Building a superpotential for a sum of two powers in two dimensions, one function at a time

In the continuum in two dimensions, H = −∇² + V(r) (ħ = 1, mass ½), with V(r) = r^(1/3) − 4/r. Bound the lowest level E with m = 0 and with |m| = 2 by factorizing H. Errors are relative to the kinetic energy.

Bounds are rounded outwards (lower ones down, upper ones up). Errors come from the printed numbers, unless stated otherwise; those marked "under" are worst cases, rounded up.

For m = 0 and any φ(r), let A = d/dr − 1/(2r) + φ. On reduced radial functions H = A†A + L, where L = V + φ′ + φ/r − φ², so E ≥ inf L (Barta), as A†A ≥ 0. If the solution of Au = 0 has a finite norm and energy, it gives the upper bound ⟨L⟩. Maximizing inf L is a convex problem. Of 28 candidate terms, each step adds the one that does best and can be rounded and proved in interval arithmetic, with near ties going to the shorter formula. A few of the others, picked by rank, are compared with it, using unrounded and uncertified optima. The tables give each step's bounds, L at a few radii, and the time to round and prove the lower bound. Errors are measured from the middle of the node count's interval.

1. Alone, a constant leaves an error of 0.59%. Using 1/(1 + r) instead would make it 39 times as large, and using e^(−r) instead would make it 43 times as large. With φ = 4.02, L = 0.02/r − 16.1604 + r^(1/3) ≥ −15.501, tightest at r ≈ 0.12. Here u = √r exp(−4.02r).
2. Adding 1/(0.5 + r) removes 94% of the error. That gain would be 98% as large with e^(−2r), 89% with r e^(−r²) and under 1% with 1/√r. With φ = 4.075 − 0.0366/(0.5 + r), L = 0.075/r − 16.605625 + r^(1/3) − 0.0366/(r(0.5 + r)) + 0.29829/(0.5 + r) + 0.03526044/(0.5 + r)² ≥ −15.4108, tightest at r ≈ 0.29. Here u = √r (0.5 + r)^(0.0366) exp(−4.075r).
3. Adding r/(0.25 + r²) removes 67% of the error. That gain would be 90% as large with r e^(−4r²), 29% with r/√(1 + r²) and under 1% with 1/√r. With φ = 4.103 − 0.05093/(0.5 + r) − 0.0106r/(0.25 + r²), L = 0.103/r − 16.834609 + r^(1/3) − 0.05093/(r(0.5 + r)) + 0.41793158/(0.5 + r) − 0.0212/(0.25 + r²) + 0.0869836r/(0.25 + r²) + 0.0483361351/(0.5 + r)² − 0.001079716r/((0.5 + r)(0.25 + r²)) + 0.02108764r²/(0.25 + r²)² ≥ −15.4072, tightest at r ≈ 0.028 and 0.22.
4. Adding r e^(−20r) removes 50% of the error. That gain would be 132% as large with 1/r (which couldn't be rounded and proved). With φ = 4.1 − 0.0498/(0.5 + r) − 0.0089r/(0.25 + r²) + 0.028r e^(−20r), φ′ = 0.1992/(1 + 2r)² + 0.0356(1 + 2r)(2r − 1)/(1 + 4r²)² + 0.028(1 − 20r)e^(−20r) and L ≥ −15.40632, tightest at r ≈ 0.19.
5. Adding r e^(−2r) removes 52% of the error. That gain would be 152% as large with 1/r (which couldn't be rounded and proved). With φ = 4.099 − 0.0492/(0.5 + r) − 0.0062r/(0.25 + r²) + 0.0261r e^(−20r) − 0.01322r e^(−2r), φ′ = 0.1968/(1 + 2r)² + 0.0248(1 + 2r)(2r − 1)/(1 + 4r²)² + 0.0261(1 − 20r)e^(−20r) + 0.01322(2r − 1)e^(−2r) and L ≥ −15.40586, tightest at r ≈ 0.025, 0.13 and 0.45.

A validated node count gives −15.4054296 < E < −15.4054294, with a kinetic energy near 16.2.
step | lower | error | upper | error | L(0.01) | L(0.085) | L(0.21) | L(0.42) | L(0.9) | time
1 | −15.501 | 0.59% | −15.40526 | 0.0010% | −13.94 | −15.485 | −15.471 | −15.364 | −15.173 | 7 ms
2 | −15.4108 | 0.033% | −15.4054256 | 0.000024% | −15.3462 | −15.4067 | −15.4095 | −15.4070 | −15.3548 | 30 ms
3 | −15.4072 | 0.011% | −15.40542943 | under 2×10⁻⁶% | −15.3815 | −15.4037 | −15.4071 | −15.4056 | −15.4035 | 70 ms
4 | −15.40632 | 0.0055% | −15.40542940 | under 2×10⁻⁶% | −15.40549 | −15.40464 | −15.40630 | −15.40580 | −15.39969 | 0.1 s
5 | −15.40586 | 0.0027% | −15.40542937 | under 2×10⁻⁶% | −15.39814 | −15.40572 | −15.40582 | −15.40584 | −15.39787 | 0.2 s

Refitting without one term multiplies the final unrounded error by 1200 (a constant), 27 (1/(0.5 + r)), 4.3 (r/(0.25 + r²)), 3.4 (r e^(−20r)) and 2.1 (r e^(−2r)). At step 3 the dual optimum (uncertified), the lowest-energy distribution that these terms can't rule out, puts probabilities 0.118, 0.794 and 0.088 at r ≈ 0.0275, 0.220 and 0.685. Its ⟨r⟩ ≈ 0.238 and ⟨V⟩ ≈ −31.5 compare with the true 0.248 and −31.6.

For |m| = 2, L = V + φ′ + 5φ/r − φ².

1. Alone, a constant leaves an error of 5.4%. Using 1/(10 + r) instead would make it 2.5 times as large, and using e^(−0.1r) instead would make it 2.9 times as large. With φ = 1, L = 1/r − 1 + r^(1/3) ≥ 0.754, tightest at r ≈ 2.3. Here u = r^(5/2) exp(−r).
2. Adding e^(−0.2r) removes 98% of the error. That gain would be 99% as large with r e^(−0.1r). With φ = 1.28 − 0.4433e^(−0.2r), L = 2.4/r − 1.6384 + r^(1/3) − 2.2165e^(−0.2r)/r + 1.223508e^(−0.2r) − 0.19651489e^(−0.4r) ≥ 0.81, tightest at r ≈ 1.6 and 3.9. Here u = r^(5/2) exp(−1.28r − 2.2165e^(−0.2r)).
3. Adding r e^(−0.25r²) removes 74% of the error. That gain would be 43% as large with r/√(1 + r²). With φ = 1.29 − 0.4657e^(−0.2r) + 0.00603r e^(−0.25r²), L = 2.45/r − 1.6641 + r^(1/3) − 2.3285e^(−0.2r)/r + 1.294646e^(−0.2r) − 0.21687649e^(−0.4r) + 0.03618e^(−0.25r²) − 0.0155574r e^(−0.25r²) − 0.003015r²e^(−0.25r²) + 0.005616342r e^(−0.05r(4 + 5r)) − 0.0000363609r²e^(−0.5r²) ≥ 0.81089, tightest at r ≈ 1.2, 2.4 and 4.4.

A validated node count gives 0.81120051 < E < 0.81120052, with a kinetic energy near 1.05.
step | lower | error | upper | error | L(0.8) | L(1.8) | L(2.7) | L(4) | L(6) | time
1 | 0.754 | 5.4% | 0.8156 | 0.42% | 1.178 | 0.772 | 0.763 | 0.837 | 0.984 | 6 ms
2 | 0.81 | 0.11% | 0.8112056 | 0.00048% | 0.8289 | 0.8102 | 0.8108 | 0.8101 | 0.8181 | 30 ms
3 | 0.81089 | 0.030% | 0.8112021 | 0.00015% | 0.81401 | 0.81101 | 0.81095 | 0.81099 | 0.81471 | 60 ms

At step 3 the dual optimum (uncertified), the lowest-energy distribution that these terms can't rule out, puts probabilities 0.117, 0.575 and 0.308 at r ≈ 1.19, 2.37 and 4.45. Its ⟨r⟩ ≈ 2.87 and ⟨V⟩ ≈ −0.243 compare with the true 2.87 and −0.241.

These factorizations alone put the excitation energy between 16.21631 and 16.21707.